⁶⁹Ga in the p3/2–f5/2–p1/2 shell model with pairing and quadrupole forces

⁶⁹Ga is modelled as three protons and ten neutrons outside an inert ⁵⁶Ni core, in the finite basis of the orbits 1p3/2, 0f5/2 and 1p1/2 at ε = 0, 0.8 and 1.1 MeV. They interact only through isovector pairing of time-reversed states, with G = 0.2 MeV (so that a J = 0 pair in one orbit gains (j + ½)G), and the force −0.05 MeV·(r₁r₂/b²)² P₂(cos θ₁₂) between distinct nucleons, for oscillator orbitals of length b. Bound the ground-state energy E, the lowest of 1,935 levels.

Bounds are rounded outwards (lower ones down, upper ones up). Gaps come from the printed numbers, and each set of other percentages is rounded to sum to 100%, counting any unlisted rest.

Diagonal elements of the interaction V, in MeV:
p3/2–p3/2, J = 0…3: −0.60, −0.04, 0.12, −0.04
p3/2–f5/2, J = 1…4: −0.17, 0.05, 0.10, −0.07 (T = 0) and −0.15, −0.004, 0.15, −0.04 (T = 1)
p3/2–p1/2, J = 1, 2: −0.20, −0.04 (T = 0) and 0.20, 0.04 (T = 1)
f5/2–f5/2, J = 0…5: −0.83, −0.15, −0.02, 0.10, 0.12, −0.08
f5/2–p1/2, J = 2, 3: 0.03, −0.14 (T = 0) and −0.03, 0.14 (T = 1)
p1/2–p1/2, J = 0, 1: −0.20, 0
Between J = 0 pairs in p3/2, f5/2, p1/2, V ≈ [−0.60, −0.54, −0.57; −0.54, −0.83, −0.59; −0.57, −0.59, −0.20].

Average over all determinants of protons (p3/2)³, neutrons (p3/2)⁴ (f5/2)⁶. Pair counts times means of the unrounded V, isospin 0 then 1, are 7.5·(−0.0405) + 13.5·0.0008 for p3/2–p3/2, 9·(−0.0100) + 33·0.0100 for p3/2–f5/2 and 15·0.0063 for f5/2–f5/2. With Σε = 4.8, this centroid gives E ≤ 4.85.

H is the sum over 78 pairs of V + (ε₁ + ε₂)/12, whose lowest eigenvalues, with their (J, T), are at least −1.612 (0, 1), −0.419 (1, 0), −0.351 (1, 0) and −0.282 (2, 0). So E ≥ 78·(−1.612) ≥ −125.74. By Sasaki's bound one pair state holds at most (13 − 1)/2 = 6 pairs, so filling the multiplets gives E ≥ 18·(−1.612) + 18·(−0.419) + 18·(−0.351) + 24·(−0.282) ≥ −49.65.

Minimizing ⟨H⟩ over two-body density matrices that obey necessary conditions gives a lower bound. Coupled to good angular momentum, the matrix has 63 entries, with ⟨T²⟩ ≥ 63/4. D, Q and G require ⟨O†O⟩ ≥ 0 for O = aa, a†a† and a†a, and T1 and T2 require ⟨O†O + OO†⟩ ≥ 0 for a†a†a† and a†a†a, in blocks labelled by the rank and isospin of O. Where a row's optimum clearly violates a block not yet imposed, one is named. The last row gives up isospin averaging, to fix exactly Z = 3 valence protons.
conditions | blocks, largest size | E ≥ | gap | violated eigenvalue | time
D | 10, 5 | −125.71 | 11878% | G(1, 0): −7.5 | 30 ms
DQ | 20, 5 | −86.13 | 8247% | G(1, 0): −4.5 | 50 ms
DG | 22, 8 | −1.64 | 495% | Q(3, 0): −0.14 | 80 ms
DQG | 32, 8 | −0.52 | 393% | T2(3/2, 1/2): −0.27 | 90 ms
+T1 | 45, 22 | 1.35 | 221% | T2(3/2, 1/2): −0.074 | 0.2 s
+T2 | 60, 66 | 2.16 | 147% | – | 1 s
+sharp Z | 64, 130 | 2.84 | 84% | – | 17 s
From above, Hartree–Fock (0.2 s) gives 4.78 and diagonalization (1,935 states, 0.2 s) gives 3.76. So 2.84 ≤ E ≤ 3.76 MeV, with the lower bound from the +sharp Z row, whose own certificate isn't printed. Gaps to that upper bound are shares of 1.09 MeV, the trial state's gain below the centroid.

In the trial state, the DQG certificate's squares make up its gap of 4.28 MeV (G 68%, Q 30%, D 2%). Of its 12 G blocks, these matter most. Listed, from unrounded values, are the lowest eigenvalue at the DQ optimum, the MeV lost if the block is dropped, its squares' value in the trial state, and the main transitions in its leading square (where that is well determined).
block | eigenvalue | loss | value | transitions
(1, 0) | −4.50 | 4.7 | 0.61 | 38% f5/2→f5/2, 34% f5/2→p3/2, 27% p3/2→p3/2
(3, 0) | −4.37 | 2.5 | 0.48 | 33% p1/2→f5/2, 29% f5/2→f5/2, 16% f5/2→p1/2
(2, 0) | −4.37 | 1.7 | 0.56 | 59% f5/2→p3/2, 16% f5/2→f5/2, 8% p1/2→p3/2
(5, 0) | −4.25 | 0.43 | 0.02 | 100% f5/2→f5/2
(0, 0) | 4.75 | 0.27 | 0.14 | –
(4, 0) | −3.99 | 0.20 | 0.17 | 66% f5/2→p3/2, 34% p3/2→f5/2
(1, 1) | −1.17 | 0.16 | 0.71 | 40% p1/2→p1/2, 29% f5/2→p3/2, 14% p3/2→f5/2
(2, 1) | −1.13 | 0.015 | 0.19 | 44% p1/2→p3/2, 20% f5/2→p1/2, 18% f5/2→p3/2

The orbits' occupations (uncertified), and the number of pairs in the fullest J = 0 isotriplet, with I the total spin:
optimum | p3/2 | f5/2 | p1/2 | pairs | ⟨I²⟩
DQ | 4.66 | 6.34 | 2.00 | 55.24 | −572.0
DQG | 4.80 | 6.40 | 1.81 | 3.35 | 0.0
+T1 | 5.30 | 6.52 | 1.18 | 3.11 | 0.0
+T2 | 5.65 | 6.43 | 0.92 | 2.68 | 1.6
Hartree–Fock | 6.90 | 5.88 | 0.22 | 2.20 | 5.0
diagonalization | 6.25 | 5.95 | 0.80 | 2.27 | 3.8

With ⟨H⟩ ≤ 3.76 added, the last rung proves that the lowest state has, on average, 4.16 to 6.83 nucleons in p3/2, 4.56 to 7.91 in f5/2 and 0.02 to 2.58 in p1/2. So p3/2 holds at least 0.17 fewer than the 7 of simple filling.